Bounds on the width of the lowest band of a planar rotor in the potential 6 cos φ − cos 3φ + 3 cos 4φ

A planar rotor has H = (n − g)² + V in units of its rotational constant, with V = 6 cos φ − cos 3φ + 3 cos 4φ and n = −i d/dφ on functions of period 2π. A flux of g quanta threads its ring. Bound the width of the lowest band, Δ, which is the ground energy at g = ½ minus that at g = 0.

Bounds, including derived ones, are rounded outwards (lower ones down, upper ones up). The relative width of Δ's interval comes from the printed numbers.

Gauging g away makes ψ periodic at g = 0 and antiperiodic at g = ½. Let E₀ be the lowest periodic level, and E₊ and E₋ the lowest even and odd antiperiodic ones, so that Δ = min(E₊, E₋) − E₀. In z = cos φ, V = 24z⁴ − 4z³ − 24z² + 9z + 3. Each of these states has the sign of a known function G, so μₜ = ∫zᵗ Gψ dφ are moments of a positive measure (Handy and Bessis). Write (H − E)Gh = GR, with primes for d/dz. Then ∫GRψ = 0 for h = zᵗ is their recursion, and their Hankel minors are nonnegative.
For E₀, with G = 1 and μ₀ = 1:
  R = (z² − 1)h″ + zh′ + (24z⁴ − 4z³ − 24z² + 9z + 3 − E)h
  24μₜ₊₄ − 4μₜ₊₃ − 24μₜ₊₂ + 9μₜ₊₁ + [(t² + 3) − E]μₜ − t(t − 1)μₜ₋₂ = 0
  μ₄ = (−3 + E − 9μ₁ + 24μ₂ + 4μ₃)/24
  μ₅ = (−3 + E − 33μ₁ + 6Eμ₁ − 30μ₂ + 148μ₃)/144
  μ₆ = (−39 + 37E − 357μ₁ + 6Eμ₁ + 582μ₂ + 36Eμ₂ − 32μ₃)/864
  μ₂μ₄ − μ₃² = (−3μ₂ + Eμ₂ − 9μ₁μ₂ + 24μ₂² + 4μ₂μ₃ − 24μ₃²)/24 ≥ 0
For E₊, with G = cos(φ/2) and μ₀ = 1:
  R = (z² − 1)h″ + (2z − 1)h′ + (24z⁴ − 4z³ − 24z² + 9z + 3.25 − E)h
  24μₜ₊₄ − 4μₜ₊₃ − 24μₜ₊₂ + 9μₜ₊₁ + [0.25(4t² + 4t + 13) − E]μₜ − tμₜ₋₁ − t(t − 1)μₜ₋₂ = 0
  μ₄ = (−13 + 4E − 36μ₁ + 96μ₂ + 16μ₃)/96
  μ₅ = (11 + 4E − 162μ₁ + 24Eμ₁ − 120μ₂ + 592μ₃)/576
  μ₆ = (−169 + 148E − 1170μ₁ + 24Eμ₁ + 2004μ₂ + 144Eμ₂ − 128μ₃)/3456
  μ₂μ₄ − μ₃² = (−13μ₂ + 4Eμ₂ − 36μ₁μ₂ + 96μ₂² + 16μ₂μ₃ − 96μ₃²)/96 ≥ 0
For E₋, with G = sin(φ/2) and μ₀ = 1:
  R = (z² − 1)h″ + (2z + 1)h′ + (24z⁴ − 4z³ − 24z² + 9z + 3.25 − E)h
  24μₜ₊₄ − 4μₜ₊₃ − 24μₜ₊₂ + 9μₜ₊₁ + [0.25(4t² + 4t + 13) − E]μₜ + tμₜ₋₁ − t(t − 1)μₜ₋₂ = 0
  μ₄ = (−13 + 4E − 36μ₁ + 96μ₂ + 16μ₃)/96
  μ₅ = (−37 + 4E − 162μ₁ + 24Eμ₁ − 120μ₂ + 592μ₃)/576
  μ₆ = (−217 + 148E − 1746μ₁ + 24Eμ₁ + 2004μ₂ + 144Eμ₂ − 128μ₃)/3456
  μ₂μ₄ − μ₃² = (−13μ₂ + 4Eμ₂ − 36μ₁μ₂ + 96μ₂² + 16μ₂μ₃ − 96μ₃²)/96 ≥ 0

An h with R > 0 contradicts this, and so excludes E. For G = 1 and E = −4,
  h = z⁶ − 600z⁵ + 400z⁴ + 500z³ − 500z² + 500z − 80
  h′ = 6z⁵ − 3000z⁴ + 1600z³ + 1500z² − 1000z + 500
  h″ = 30z⁴ − 12000z³ + 4800z² + 3000z − 1000
  R = 24z¹⁰ − 14404z⁹ + 11976z⁸ + 24809z⁷ − 28957z⁶ − 13600z⁵ + 21750z⁴ + 3820z³ − 3880z² + 280z + 440
R is positive for −1 < z < 1, with minimum 10 at z ≈ −0.411. Here h changes sign at z ≈ 0.188. Kept only where h < 0, so that hR < 0, the test function is a trial state of energy below E, so E₀ < −4.
For G = sin(φ/2) and E = −5,
  h = −z⁴ + z³ + 2.2z² − 0.04z + 0.56
  h′ = −4z³ + 3z² + 4.4z − 0.04
  h″ = −12z² + 6z + 4.4
  R = −24z⁸ + 28z⁷ + 72.8z⁶ − 42.76z⁵ − 58.45z⁴ + 34.77z³ + 32.55z² + 3.03z + 0.18
R is positive for −1 < z < 1, with minimum 0.013 at z ≈ −0.765. As h > 0 too, the local energy E + R/h exceeds E, and E₋ > −5 (Barta).
The table has the best bounds found as more moments are used, each with an exactly checked h. Diagonalization guides the search for E.

moments up to | E₀ | E₊ | E₋ | Δ | seconds
z⁴ | [−8.0, 8.1] | [−7.8, 8.3] | [−7.8, 8.4] | ≤ 16.3 | 0.1
z⁶ | [−7.5, −0.8] | [−4.5, 2.1] | [−7.5, −0.8] | ≤ 6.7 | 0.1
z⁸ | [−5.1, −3.2] | [−4.1, 0.9] | [−4.86, −4.04] | ≤ 1.06 | 0.1
z¹⁰ | [−4.77, −4.11] | [−2.94, −2.63] | [−4.68, −4.18] | ≤ 0.59 | 0.2
z¹² | [−4.479, −4.415] | [−2.86, −2.69] | [−4.460, −4.435] | ≤ 0.044 | 0.2
z¹⁶ | [−4.4490, −4.4478] | [−2.7677, −2.7651] | [−4.44852, −4.44819] | ≤ 0.00081 | 0.3
z²⁰ | [−4.448403, −4.448391] | [−2.766504, −2.766482] | [−4.4483452, −4.4483428] | [0.0000458, 0.0000602] | 0.4
z²⁴ | [−4.448397356, −4.448397298] | [−2.766492131, −2.76649202] | [−4.448344084, −4.448344072] | [0.000053214, 0.000053284] | 0.7
z²⁸ | [−4.4483973275, −4.4483973272] | [−2.7664920825, −2.7664920821] | [−4.4483440781, −4.4483440780] | [0.0000532491, 0.0000532495] | 0.9

The last interval for Δ has a width of 7.5×10⁻⁶ times its midpoint. At g = ½ the ground state is odd about φ = 0 in this gauge, and the first excitation energy lies in [1.6818519955, 1.6818519960].

The same method gives Δ as the moment of inertia is scaled, with V and the unit of energy kept. The factors 2 and 3 were not tried, as diagonalization gives too small a Δ there.

factor | Δ
0.5 | [0.0027867, 0.0027893]
1 | [0.0000532491, 0.0000532495]